Tb³⁵⁺ with a weaker or stronger exclusion principle

Tb³⁵⁺ (zinc-like terbium) has 30 electrons and a fixed nucleus, with H = Σᵢ(−½∇ᵢ² − 65/rᵢ) + W (continuum, nonrelativistic, atomic units), where W sums 1/rᵢⱼ over 435 pairs. Suppose that the electrons were fermions with g spin states: g = 2 is the real case, and g = 30 has the same lowest energy as bosons. Bound the lowest energy E(g) for g = 1, 2, 3, 4, 6 and 30.

Bounds on energies and on their ratios are rounded outwards (lower ones down, upper ones up). Gaps and percentages come from the printed numbers.

Without W, shell n holds gn² particles at −2112.5/n²:

g | shell populations | Σ 1/(2n²) | E(g) ≥
1 | 1, 4, 9, 16 | 2 | −8450
2 | 2, 8, 18, 2 | 49/16 | −12940
3 | 3, 12, 15 | 23/6 | −16196
4 | 4, 16, 10 | 41/9 | −19248
6 | 6, 24 | 6 | −25350
30 | 30 | 15 | −63375

Smearing the 30 electrons to Gaussians of width s lowers their repulsion, and their difference from a screening charge (charges q shaped like exp(−r²/a²)) has a positive Coulomb energy. Dropping that square gives Onsager's inequality W ≥ Σᵢu(rᵢ) − D, with u(r) = maxₛ[Σq erf(r/√(a² + s²))/r − 1/(√(2π)s)] and D = ΣΣqq′/√(π(a² + a′²)). That leaves independent electrons, whose lowest levels we add up. This holds for every g, with g(2l + 1) places in each level of −½∇² − 65/r + u.

For g = 1, (q, a) = (1.1, 0.031), (3.4, 0.074), (8.1, 0.17), (17.4, 0.37) gives D ≤ 1462.35 and, per electron, the lower bounds 1s −1947.68, 2s −393.49, 2p³ −387.07, 3s −135.76, 3p³ −132.09, 3d⁵ −124.84, 4s −62.54, 4p³ −60.61, 4d⁵ −56.86, 4f⁷ −51.64, so E(1) ≥ −5548.76 − 1462.35 ≥ −7012. Hartree–Fock for 1s 2s 2p³ 3s 3p³ 3d⁵ 4s 4p³ 4d⁵ 4f⁷ gives E(1) ≤ −6927.

For g = 2, (q, a) = (1.7, 0.023), (6, 0.065), (17.3, 0.18), (5, 0.36) gives D ≤ 2285.57 (the unrounded sum of self-energies near 50.1, 221, 663, 27.7 and cross terms near 167, 183, 26.6, 612, 92.5, 243) and, per electron, the lower bounds 1s² −1861.86, 2s² −345.70, 2p⁶ −333.28, 3s² −116.04, 3p⁶ −110.40, 3d¹⁰ −99.80, 4s² −56.13, so E(2) ≥ −8419.54 − 2285.57 ≥ −10706. Hartree–Fock for [Ar] 3d¹⁰ 4s² gives E(2) ≤ −10526.

For g = 3, (q, a) = (2.4, 0.02), (8.6, 0.063), (7.9, 0.15), (11.1, 0.25) gives D ≤ 2787.82 and, per electron, the lower bounds 1s³ −1803.21, 2s³ −324.33, 2p⁹ −307.40, 3s³ −110.43, 3p⁹ −104.05, 3d³ −93.24, so E(3) ≥ −10696.68 − 2787.82 ≥ −13485. Hartree–Fock for 1s³ 2s³ 2p⁹ 3s³ 3p⁹ 3d³ gives E(3) ≤ −13233.

For g = 4, (q, a) = (2.1, 0.016), (3.3, 0.038), (12.7, 0.081), (11.8, 0.23) gives D ≤ 3346.12 and, per electron, the lower bounds 1s⁴ −1750.32, 2s⁴ −304.82, 2p¹² −284.18, 3s⁴ −106.07, 3p⁶ −99.12, so E(4) ≥ −12649.72 − 3346.12 ≥ −15996. Hartree–Fock for 1s⁴ 2s⁴ 2p¹² 3s⁴ 3p⁶ gives E(4) ≤ −15672.

For g = 6, (q, a) = (1.8, 0.013), (3.5, 0.025), (13.8, 0.071), (10.8, 0.12) gives D ≤ 4853.24 and, per electron, the lower bounds 1s⁶ −1645.62, 2s⁶ −262.80, 2p¹⁸ −236.01, so E(6) ≥ −15698.70 − 4853.24 ≥ −20552. Hartree–Fock for 1s⁶ 2s⁶ 2p¹⁸ gives E(6) ≤ −20062.

For g = 30, (q, a) = (3.6, 0.0095), (15.9, 0.02), (10.4, 0.039) gives D ≤ 14920.19 (the unrounded sum of self-energies near 544, 5043, 1106 and cross terms near 2917, 1052, 4257) and, per electron, the lower bounds 1s³⁰ −1130.34, so E(30) ≥ −33910.20 − 14920.19 ≥ −48831. Hartree–Fock for 1s³⁰ gives E(30) ≤ −47110. By hand, 30 copies of exp(−ζr) with ζ = 65 − 5 × 29/16 = 55.9375 give −30ζ²/2 ≤ −46935.

Each gap, split by evaluating the steps in the determinant, against its exchange and self-interaction energy X (uncertified):

g | gap | gap/upper bound's size | smearing loss | dropped square | the rest | X | gap/X
1 | 85 | 1.2% | 31 | 52 | 2 | 154 | 0.55
2 | 180 | 1.7% | 79 | 98 | 3 | 193 | 0.93
3 | 252 | 1.9% | 114 | 135 | 3 | 214 | 1.2
4 | 324 | 2.1% | 147 | 174 | 3 | 236 | 1.4
6 | 490 | 2.4% | 222 | 264 | 4 | 288 | 1.7
30 | 1721 | 3.7% | 708 | 997 | 16 | 512 | 3.4

Thomas–Fermi theory would make E proportional to g^(2/3), which ratios of the bounds can test.

g | (g/2)^(2/3) | E(g)/E(2), certified | that scaling is
1 | 0.630 | 0.647 to 0.667 | too small
3 | 1.310 | 1.236 to 1.282 | too large
4 | 1.587 | 1.463 to 1.520 | too large
6 | 2.080 | 1.873 to 1.953 | too large
30 | 6.082 | 4.400 to 4.640 | too large

So the exclusion principle costs Tb³⁵⁺ between 36404 and 38305 hartree.